Delsarte–Yudin bounds for 6 pure states on ℂP² with the Coulomb repulsion 1/r

N = 6 pure states of a system with 3 levels act as classical particles. Unit vectors x and y have the distance r = √(1 − |⟨x,y⟩|²). The energy E sums 1/r over all 15 pairs, and E₀ is its minimum.

Bounds are rounded outwards (lower ones down, upper ones up). Gaps come from the printed bounds.

With t = |⟨x,y⟩|², a pair has f(t) = 1/(1 − t)^(1/2). The zonal polynomials of ℂP² are P₁ = (3t − 1)/2, P₂ = (10t² − 8t + 1)/3, P₃ = (35t³ − 45t² + 15t − 1)/4, P₄ = (126t⁴ − 224t³ + 126t² − 24t + 1)/5, … By the addition theorem, each structure factor S_k = 1 + (1/3) Σ_pairs P_k(t) is a sum of squares. For h = Σ c_k P_k,
E = 18 c₀ − 3 h(1) + Σ_pairs (f − h) + 3 Σ_(k≥1) c_k S_k,
so E₀ ≥ 18 c₀ − 3 h(1) if h ≤ f and c₁, c₂, … ≥ 0.

Where should h touch f? The uniform moments are ⟨t^j⟩ = 1/3, 1/6, … If S₁ to S_m vanished, a particle's 5 partners would have Σ t^j = 6⟨t^j⟩ − 1 = 1, 0, … up to j = m. Rule m, the Gauss or Radau quadrature for these sums, puts w partners at each root t of a polynomial. As f's derivatives are nonnegative, its Hermite interpolant there is an h ≤ f. Each has c_k ≥ 0, and proves E₀ ≥ 3 Σ w f. The last column is the rule's own 1 + Σ w P_(m+1)(t), which no real configuration can make negative. All entries are calculated from the unrounded t and w.
m | polynomial | t (w) | f(t) | lower bound | S_(m+1)
1 | 5t − 1 | 1/5 (5) | 1.118 | 16.77050983 | 0.67
At m = 2, the rule has a root outside (0, 1). Rule 1 has S₃ = 1.6, S₄ = 0.65, S₅ = 0.99, S₆ = 1.2, S₇ = 0.79, and nothing negative up to k = 12, so by duality those degrees add nothing.

The best of 1000 numerical descents has, numerically, the same distances around every particle. Its pairs lie at t = 1/5 (×15), where f = 1.118. Its verified energy gives 16.77050983 ≤ E₀ ≤ 16.77050984. Random positions average 20.000, so the correlation energy (the amount that the upper bound saves) is 3.229. Relative to the correlation energy, the gap is under 10⁻⁵% at degree 1.

This configuration is thus optimal to the accuracy shown. Numerically it has S₁ = 0, S₂ = 0.667, S₃ = 1.60.